Bounds on the magnetization curve of the spin-1 Heisenberg antiferromagnet on the ruby lattice with the short diagonals of its hexagons, J = (1, 1/2, 2/3)

Spins 1 sit on the infinite ruby lattice with the short diagonals of its hexagons. Its 2D cell has six sites (A1 to A6), and A2(1,0) is A2 shifted by (1,0) cells. Each cell's 18 bonds form three symmetry classes:
class 1, J₁ = 1: A1–A2(1,0), A1–A4(1,−1), A2–A4(0,−1), A3–A5(0,−1), A3–A6(1,−1), A5–A6(1,0) (making triangles)
class 2, J₂ = 1/2: A1–A3, A1–A5, A2–A3, A2–A6, A4–A5, A4–A6 (making hexagons)
class 3, J₃ = 2/3: A1–A2, A1–A4, A2–A4, A3–A5, A3–A6, A5–A6 (short diagonals, making triangles)
H = Σ J Sᵢ·Sⱼ − h Σ Sᶻᵢ counts each bond once, with ħ = 1. Bound the ground-state energy per site e at every h ≥ 0, and the field h* at which all spins become polarized.

Decimal bounds and ranges are rounded outwards (lower ends down, upper ends up). Gaps and the trial energy's size come from the rounded bounds.

Let c₁, c₂, c₃ be the mean of ⟨S·S⟩ over each class, and m that of ⟨Sᶻ⟩. Then e = c₁ + (1/2)c₂ + (2/3)c₃ − hm. A piece with total spin T has Tᶻ ≤ T, so any rising line under its levels, plotted against T, is an operator inequality in Tᶻ. Averaged over the piece's symmetry copies, it holds for these means in any state. S₁, S₂, … are a piece's spins as listed, and a sum of spins shares its letter with its quantum number.

The bond A1–A2(1,0) has levels −2, −1, 1 at T = 0, 1, 2, so c₁ ≥ max[−2, 2m − 2, 4m − 3].
The bond A1–A3 likewise gives c₂ ≥ max[−2, 2m − 2, 4m − 3].
The bond A1–A2 likewise gives c₃ ≥ max[−2, 2m − 2, 4m − 3].
(a) On the triangle {A1, A2(1,0), A4(1,−1)}, T = S₁+S₂+S₃ gives S₁·S₂ + S₁·S₃ + S₂·S₃ = (1/2)T(T+1) − 3. Its lowest level for each T is −3, −2, 0, 3 at T = 0, 1, 2, 3, and Tᶻ averages to 3m. So
  3c₁ ≥ max[−3, 3m − 3, 6m − 4, 9m − 6].
(b) The triangle {A1, A2, A3} has the levels of (a), and Tᶻ averages to 3m. So
  2c₂ + c₃ ≥ max[−3, 3m − 3, 6m − 4, 9m − 6].
(c) The triangle {A1, A2, A4} has the levels of (a), and Tᶻ averages to 3m. So
  3c₃ ≥ max[−3, 3m − 3, 6m − 4, 9m − 6].

Minimizing e under these, with c₁ ≤ 1, c₂ ≤ 1, c₃ ≤ 1 and |m| ≤ 1, gives a broken line:
h | optimal c₁, c₂, c₃ | optimal m | e ≥
0 to 13/6 | −1, −1, −1 | 0 | −13/6
13/6 to 13/3 | −2/3, −2/3, −2/3 | 1/3 | −13/9 − (1/3)h
13/3 to 13/2 | 0, 0, 0 | 2/3 | −(2/3)h
above 13/2 | 1, 1, 1 | 1 | 13/6 − h
As e is concave in h, and its slope is at least −1, only the corners need proof, each by a positive combination of the inequalities:
  h = 0: e = c₁ + (1/4)(2c₂ + c₃) + (5/12)c₃ ≥ −1 − 3/4 − 5/12 = −13/6
  h = 13/6: e = (c₁ − m) + (1/4)(2c₂ + c₃ − 3m) + (5/12)(c₃ − m) ≥ −1 − 3/4 − 5/12 = −13/6
  h = 13/3: e = (c₁ − 2m) + (1/4)(2c₂ + c₃ − 6m) + (5/12)(c₃ − 2m) ≥ −4/3 − 1 − 5/9 = −26/9
  h = 13/2: e = (c₁ − 3m) + (1/4)(2c₂ + c₃ − 9m) + (5/12)(c₃ − 3m) ≥ −2 − 3/2 − 5/6 = −13/3

Trial states give upper bounds. In the cone state the spins have azimuth 0° at A1, 120° at A2, 240° at A3, 240° at A4, 120° at A5, 0° at A6 in every cell, and one polar angle θ. So e ≤ −(13/12) sin²θ + (13/6) cos²θ − h cos θ, which is least at cos θ = (2/13)h, up to 1.
State 1 has all spins up: c₁ = 1, c₂ = 1, c₃ = 1 and m = 1, so e ≤ 13/6 − h.

The pieces are added one at a time below. Gaps are relative to 1.083, the size of the trial energy at h = 0. The last column is what the inequalities allow once e is at most the trial energy, before that is rounded.
h | e ≥ from bonds | with (a) | with (b) | with (c) | e ≤ | gap | m over its saturated value
0 | −4.334 | −3.334 | −2.584 | −2.167 | −1.083 (cone) | 100% | ≤ 0.42
1 | −4.334 | −3.334 | −2.584 | −2.167 | −1.160 (cone) | 93% | ≤ 0.52
2 | −4.334 | −3.334 | −2.584 | −2.167 | −1.391 (cone) | 72% | ≤ 0.65
3 | −4.334 | −3.334 | −2.723 | −2.445 | −1.775 (cone) | 62% | ≤ 0.74
4 | −4.334 | −3.556 | −3.056 | −2.778 | −2.314 (cone) | 43% | 0.08 to 0.81
5 | −4.667 | −4.000 | −3.500 | −3.334 | −3.006 (cone) | 30% | 0.29 to 0.89
6 | −5.167 | −4.500 | −4.139 | −4.000 | −3.852 (cone) | 14% | 0.57 to 0.97

Above h = 13/2 the lower bound equals the polarized state's energy, so h* ≤ 13/2 = 6.5. The cone is lower than that state up to h = 13/2. So h* = 13/2 exactly.